A characteristic polynomial for the five-state quantum Potts model on an open chain of three sites

The bonds ⟨ij⟩ are 1–2, 2–3. Each site has one of five colours. A bond with equal colours has energy J, and each change of one site's colour has amplitude −h. Enclose the lowest eigenvalue E₀ for
  (a) J = −3; h = 3 on site 2 and 1 elsewhere
  (b) J = 4; h = 1
  (c) J = −4; h = 3

Bounds are rounded outwards (lower ones down, upper ones up). Percentages come from the rounded numbers as printed.

(a) No off-diagonal element is positive, so by Perron–Frobenius some ground state is nonnegative and has every symmetry. Up to the site permutation (1 3), and renaming the colours, the amplitudes (with their weights) are ψ₁ on AAA (5), ψ₂ on AAB (40), ψ₃ on ABA (20), ψ₄ on ABC (60). The weight w counts the configurations that share an amplitude. H is symmetric for the squared norm Σ wψ², and ⟨H⟩ = Σ wψ(Hψ)/Σ wψ². On the amplitudes, H acts as
  (Hψ)₁ = −6ψ₁ − 8ψ₂ − 12ψ₃
  (Hψ)₂ = −ψ₁ − 9ψ₂ − ψ₃ − 12ψ₄
  (Hψ)₃ = −3ψ₁ − 2ψ₂ − 9ψ₃ − 6ψ₄
  (Hψ)₄ = −8ψ₂ − 2ψ₃ − 10ψ₄
The sums of the principal minors, size by size, are −6 − 9 − 9 − 10 = −34; 46 + 18 + 60 + 79 − 6 + 78 = 275; −126 + 116 − 108 + 86 = −32; −1596. So q(x) = det(x − H) = x⁴ + 34x³ + 275x² + 32x − 1596.

Expand about a whole number just below the spectrum: q(−22 + u) = u⁴ − 54u³ + 935u² − 5292u + 3024. The roots u are real because H is Hermitian, and positive because the signs alternate. With cₖ the coefficient of uᵏ, Σ 1/u = −c₁/c₀ and Σ 1/u² = (c₁² − 2c₀c₂)/c₀², and each sum exceeds the term of the lowest root. Σ 1/u = 7/4 gives E₀ ≥ −21.4286 (Newton's step), and Σ 1/u² = (5292² − 2·3024·935)/3024² gives E₀ ≥ −22 + 3024/√22350384 ≥ −21.3604. The quotient of the sums is a weighted mean of the roots, so E₀ ≤ −22 + 5292·3024/22350384 ≤ −21.2839. The trial state ψ = (7, 6, 5, 5) has Hψ = (−150, −126, −108, −108) and ⟨H⟩ = (−5250 − 30240 − 10800 − 32400)/(245 + 1440 + 500 + 1500) ≤ −21.3541.

Hence −21.3604 ≤ E₀ ≤ −21.3541, a gap of 0.041% of the trial energy's depth below the best unsymmetrized configuration (at −6). Numerically (uncertified) E₀ ≈ −21.35853, so the upper bound has 70% of the slack.

(b) Now
  (Hψ)₁ = 8ψ₁ − 8ψ₂ − 4ψ₃
  (Hψ)₂ = −ψ₁ − ψ₃ − 6ψ₄
  (Hψ)₃ = −ψ₁ − 2ψ₂ − 3ψ₃ − 6ψ₄
  (Hψ)₄ = −4ψ₂ − 2ψ₃ − 6ψ₄
The minors add to 8 − 3 − 6 = −1; −8 − 28 − 48 − 2 − 24 + 6 = −104; −8 − 144 + 72 + 36 = −44; 240. So q(x) = x⁴ + x³ − 104x² + 44x + 240.

Now q(−11 + u) = u⁴ − 43u³ + 589u² − 2629u + 482. Σ 1/u = 2629/482 gives E₀ ≥ −10.8167, and Σ 1/u² = (2629² − 2·482·589)/482² gives E₀ ≥ −11 + 482/√6343845 ≥ −10.8087. Their quotient gives E₀ ≤ −11 + 2629·482/6343845 ≤ −10.8002. The trial state ψ = (3, 4, 6, 6) has Hψ = (−32, −45, −65, −64) and ⟨H⟩ = (−480 − 7200 − 7800 − 23040)/(45 + 640 + 720 + 2160) = −7704/713 ≤ −10.8050.

Hence −10.8087 ≤ E₀ ≤ −10.8050, a gap of 0.034% of the trial energy's depth below the best unsymmetrized configuration (at 0). Numerically E₀ ≈ −10.80856, so the upper bound has 96% of the slack.

(c) Now
  (Hψ)₁ = −8ψ₁ − 24ψ₂ − 12ψ₃
  (Hψ)₂ = −3ψ₁ − 16ψ₂ − 3ψ₃ − 18ψ₄
  (Hψ)₃ = −3ψ₁ − 6ψ₂ − 9ψ₃ − 18ψ₄
  (Hψ)₄ = −12ψ₂ − 6ψ₃ − 18ψ₄
The minors add to −8 − 16 − 9 − 18 = −51; 56 + 36 + 144 + 126 + 72 + 54 = 488; −216 + 720 + 216 + 108 = 828; −15120. So q(x) = x⁴ + 51x³ + 488x² − 828x − 15120.

Now q(−38 + u) = u⁴ − 101u³ + 3338u² − 36472u + 7680. Σ 1/u = 4559/960 gives E₀ ≥ −37.7895, and Σ 1/u² = (36472² − 2·7680·3338)/7680² gives E₀ ≥ −38 + 7680/√1278935104 ≥ −37.7853. Their quotient gives E₀ ≤ −38 + 36472·7680/1278935104 ≤ −37.7809. The trial state ψ = (7, 6, 5, 5) has Hψ = (−260, −222, −192, −192) and ⟨H⟩ = (−9100 − 53280 − 19200 − 57600)/(245 + 1440 + 500 + 1500) ≤ −37.7693.

Hence −37.7853 ≤ E₀ ≤ −37.7809, a gap of 0.015% of the upper bound's depth below the best unsymmetrized configuration (at −8). Numerically E₀ ≈ −37.78523, so the upper bound has 98% of the slack.